A Robin wall in a quadratic-plus-cubic potential

(a) A particle on x > 0, with ψ′(0) = −(1/4)ψ(0), has H = −d²/dx² + V with V = 4x³ + 2x² (ħ²/2m = 1). Enclose its lowest energy E₀.
(b) A particle on x > 0, with ψ′(0) = −ψ(0), has H = −d²/dx² + V with V = 4x³ + 2x² (ħ²/2m = 1). Enclose its lowest energy E₀.

Bounds are rounded outwards (lower ones down, upper ones up). Gaps and percentages come from the rounded numbers as printed.

(a) The energy is ∫(ψ′² + Vψ²) − (1/4)ψ(0)². Completing the square with any W gives ∫((ψ′ + Wψ)² + Uψ²), with U = V + W′ − W², plus a boundary term. The boundary term is (W(0) − 1/4)ψ(0)², so W(0) = 1/4 gives E₀ ≥ inf U.

For W = 1/4, U = 4x³ + 2x² − 1/16, and
  U + 1/16 = 4x³ + 2x² ≥ 0
so E₀ ≥ −1/16 > −0.07.

With W = 1/4 + ax, inf U is largest near a = 1.91. For W = 1/4 + 2x, U = 4x³ + 2x² + 2 − (4x² + x + 1/16), and
  U − 23/16 = 4x³ − 2x² − x + 1/2 = (x − 1/2)²(4x + 2) ≥ 0
so E₀ ≥ 23/16 > 1.43.

Upper bound. In this form of the energy a trial state needs no condition at 0. Take ψ = (1 + 3x)φ with φ = e^(−3x), so that ψ′/φ = −9x. Averaging over the normalized φ², ⟨xⁿ⁺¹⟩/⟨xⁿ⟩ = (n + 1)/6, so ⟨x⟩ = 1/6, ⟨x²⟩ = 1/18, ⟨x³⟩ = 1/36, ⟨x⁴⟩ = 1/54 and ⟨x⁵⟩ = 5/324. Then
  norm = ⟨9x² + 6x + 1⟩ = 1/2 + 1 + 1 = 5/2
  kinetic = ⟨81x²⟩ = 9/2
  potential = ⟨36x⁵ + 42x⁴ + 16x³ + 2x²⟩ = 5/9 + 7/9 + 4/9 + 1/9 = 17/9
Also ψ(0)²/∫φ² = 6, so E₀ ≤ (9/2 + 17/9 − 3/2)/(5/2) = 88/45 < 1.96.

Take ψ = (1 + 10x/3 + 28x²/3)φ with φ = e^(−4x), so that ψ′/φ = −112x²/3 + 16x/3 − 2/3. Averaging over the normalized φ², ⟨xⁿ⁺¹⟩/⟨xⁿ⟩ = (n + 1)/8, so ⟨x⟩ = 1/8, ⟨x²⟩ = 1/32, ⟨x³⟩ = 3/256, ⟨x⁴⟩ = 3/512, ⟨x⁵⟩ = 15/4096, ⟨x⁶⟩ = 45/16384 and ⟨x⁷⟩ = 315/131072. Then
  norm = ⟨784x⁴/9 + 560x³/9 + 268x²/9 + 20x/3 + 1⟩ = 49/96 + 35/48 + 67/72 + 5/6 + 1 = 1153/288
  kinetic = ⟨12544x⁴/9 − 3584x³/9 + 704x²/9 − 64x/9 + 4/9⟩ = 49/6 − 14/3 + 22/9 − 8/9 + 4/9 = 11/2
  potential = ⟨3136x⁷/9 + 3808x⁶/9 + 2192x⁵/9 + 776x⁴/9 + 52x³/3 + 2x²⟩ = 1715/2048 + 595/512 + 685/768 + 97/192 + 13/64 + 1/16 = 22501/6144
Also ψ(0)²/∫φ² = 8, so E₀ ≤ (11/2 + 22501/6144 − 2)/(1153/288) < 1.79.

So 1.43 ≤ E₀ ≤ 1.79, a gap of 20% of the height above the sum of min V and the bare contact level (1.82). Numerically (uncertified) E₀ ≈ 1.753. On the same scale the lower bounds −0.07 and 1.43 miss it by 100% and 18%, and the upper bounds 1.96 and 1.79 by 11% and 2.0%.

(b) The energy is ∫(ψ′² + Vψ²) − ψ(0)². The boundary term is (W(0) − 1)ψ(0)², so W(0) = 1 gives E₀ ≥ inf U.

For W = 1, U = 4x³ + 2x² − 1, and
  U + 1 = 4x³ + 2x² ≥ 0
so E₀ ≥ −1.

With W = 1 + ax, inf U is largest near a = 1.08. For W = 1 + x, U = 4x³ + 2x² + 1 − (x² + 2x + 1), and
  U + 11/27 = 4x³ + x² − 2x + 11/27 = (x − 1/3)²(4x + 11/3) ≥ 0
so E₀ ≥ −11/27 > −0.408.

Upper bound. Take ψ = (1 + 2x)φ with φ = e^(−3x), so that ψ′/φ = −6x − 1. Averaging over the normalized φ², ⟨xⁿ⁺¹⟩/⟨xⁿ⟩ = (n + 1)/6, so ⟨x⟩ = 1/6, ⟨x²⟩ = 1/18, ⟨x³⟩ = 1/36, ⟨x⁴⟩ = 1/54 and ⟨x⁵⟩ = 5/324. Then
  norm = ⟨4x² + 4x + 1⟩ = 2/9 + 2/3 + 1 = 17/9
  kinetic = ⟨36x² + 12x + 1⟩ = 2 + 2 + 1 = 5
  potential = ⟨16x⁵ + 24x⁴ + 12x³ + 2x²⟩ = 20/81 + 4/9 + 1/3 + 1/9 = 92/81
Also ψ(0)²/∫φ² = 6, so E₀ ≤ (5 + 92/81 − 6)/(17/9) = 11/153 < 0.072.

So −0.408 ≤ E₀ ≤ 0.072, a gap of 49% of the height above the sum of min V and the bare contact level (0.971). Numerically (uncertified) E₀ ≈ −0.0291. On the same scale the lower bounds −1.000 and −0.408 miss it by 100% and 39%, and the upper by 10%.